Bounds from concavity in the extended Hubbard model on a chain with triangles, four-rings and four sites per cell at n = 1

Spin-½ electrons move on an infinite one-dimensional lattice with sites A, B, C and D in each cell. Each cell's bonds, with the far end's cell offset in brackets, are of four types:
  α: A–C, C–D
  β: A–D
  γ: B–C
  δ: B–C(1), C–B(1)
Coordination numbers are 2 for A and D, 3 for B, and 5 for C.

  H = Σ_bonds [−t T_ij + V q_i q_j] + Σ_sites (U/2) q_i²,

with T_ij = Σ_σ (c†_iσ c_jσ + h.c.) and q_i = n_i − 1. Here t = 1, V = −0.5 and U = 3. There is n = 1 electron per site, and e is the ground-state energy per site. What do energy bounds at other values of U prove about w = ⟨∂H/∂U⟩ per site, in any ground state at U = 3?

Bounds on e and w are rounded outwards (lower ones down, upper ones up). Gaps come from the printed numbers.

Here w = 0.25⟨q_i² on A and D⟩ + 0.125⟨q_i² on B⟩ + 0.125⟨q_i² on C⟩, averaged over equivalent terms. The ground state at U = 3 is a trial state at any other U, so e(U) ≤ e(3) + (U − 3)w. A lower bound at a larger U therefore limits w from below, and one at a smaller U from above.

Lower bounds come from Anderson's argument. In a symmetry-averaged state equivalent terms have equal means, so one cell of H − μ Σ q_i has the same mean as any cluster operator h with the same total coefficient for each type of term. That mean is at least the lowest level of h over all particle numbers, or the sum of these if several clusters share h. The equivalent sites are A ~ D. The coefficients are optimized on the sites A0 B0 C0 D0 (I) and A0 C0 D0 B1 (II), and then on B0 C0 A1 B1 C1 D1 B2 C2, there with T_ij and S_i·S_j allowed on further pairs (S_i the spin at i), in 3 s a point. Sites are named by position, so B1 is site B of cell 1. Upper bounds are from matrix-product states of bond dimension up to 56. The gap between the two is given relative to the energy that the upper bound gains over uncorrelated sites, filled at random so as to minimize just the on-site terms. These have energy 0.

At U = 3, with sites numbered from 1 as listed, the coefficients on four sites, at μ = 0, round to
  h on I = −0.67(T_13 + T_34)/2 − 0.33 T_14 − T_23 + (q_1² + q_4²)/2 + 0.5 q_2² + 0.5 q_3² − 0.33(q_1 q_3 + q_3 q_4)/2 − 0.17 q_1 q_4 − 0.5 q_2 q_3.
  h on II = −1.33(T_12 + T_23)/2 − 0.67 T_13 − 2 T_24 + 2(q_1² + q_3²)/2 + q_4² + q_2² − 0.67(q_1 q_2 + q_2 q_3)/2 − 0.33 q_1 q_3 − q_2 q_4.
With 0, 1, 2, … electrons the lowest levels are about 1.00, −0.04, −1.04, −1.47, −1.825, −1.43, −0.79, 0.06, 1.00 on I; 2.00, −0.08, −2.07, −2.95, −3.661, −2.87, −1.56, 0.13, 2.00 on II. The proved minima give e ≥ [−1.8246 − 3.6612]/4 ≥ −1.372.

At U = 6, the coefficients on four sites, at μ = 0, round to
  h on I = −0.67(T_13 + T_34)/2 − 0.33 T_14 − T_23 + 2(q_1² + q_4²)/2 + q_2² + q_3² − 0.33(q_1 q_3 + q_3 q_4)/2 − 0.17 q_1 q_4 − 0.5 q_2 q_3.
  h on II = −1.33(T_12 + T_23)/2 − 0.67 T_13 − 2 T_24 + 4(q_1² + q_3²)/2 + 2 q_4² + 2 q_2² − 0.67(q_1 q_2 + q_2 q_3)/2 − 0.33 q_1 q_3 − q_2 q_4.
The levels are about 3.00, 1.46, 0.09, −0.71, −1.390, −0.71, 0.42, 1.56, 3.00 on I; 6.00, 2.92, 0.19, −1.43, −2.788, −1.41, 0.87, 3.13, 6.00 on II. The proved minima give e ≥ [−1.3901 − 2.7884]/4 ≥ −1.045.

The table's other lower bounds, including all those on 8 sites, come from separate certificates that are not shown. Unless stated otherwise, what follows uses the better lower bound in each row.
U | lower bound, 4 sites | lower bound, 8 sites | upper bound | gap
0 | −1.911 | −1.427 | – | –
0.75 | −1.750 | −1.252 | – | –
1.5 | −1.607 | −1.100 | −1.007 | 9.2%
2.25 | −1.482 | −0.968 | – | –
3 | −1.372 | −0.854 | −0.745 | 15%
4.5 | −1.189 | −0.672 | – | –
6 | −1.045 | −0.542 | −0.470 | 15%
9 | −0.834 | −0.381 | – | –
12 | −0.689 | −0.290 | – | –

The chords from U = 3 are:
  to 0: w ≤ (−0.745 + 1.427)/3 ≤ 0.228
  to 0.75: w ≤ (−0.745 + 1.252)/2.25 ≤ 0.226
  to 1.5: w ≤ (−0.745 + 1.100)/1.5 ≤ 0.237
  to 2.25: w ≤ (−0.745 + 0.968)/0.75 ≤ 0.298
  to 4.5: w ≥ (−0.672 + 0.745)/1.5 ≥ 0.048
  to 6: w ≥ (−0.542 + 0.745)/3 ≥ 0.067
  to 9: w ≥ (−0.381 + 0.745)/6 ≥ 0.060
  to 12: w ≥ (−0.290 + 0.745)/9 ≥ 0.050
So 0.067 ≤ w ≤ 0.226, from U = 6 and 0.75. The trial state has 0.134 (uncertified). With four sites the range is 0.006 to 0.389. The short chord to 4.5 is not the best, and over so small a step the gap 0.109 amounts to 0.073 in w.

At U = 1.5 the best chords go to 4.5 and 0: w ≥ (−0.672 + 1.007)/3 ≥ 0.111 and w ≤ (−1.007 + 1.427)/1.5 ≤ 0.280, against 0.205 in the trial state.
At U = 6 the best chords go to 12 and 3: w ≥ (−0.290 + 0.470)/6 ≥ 0.030 and w ≤ (−0.470 + 0.854)/3 ≤ 0.128, against 0.060 in the trial state.
These two ranges overlap, so they do not prove that w changes at all. Concavity also fills in the table: e(3.75) is at least the average of −0.854 and −0.672, so at least −0.763, and at most −0.745 + 0.75 × (0.226) ≤ −0.575.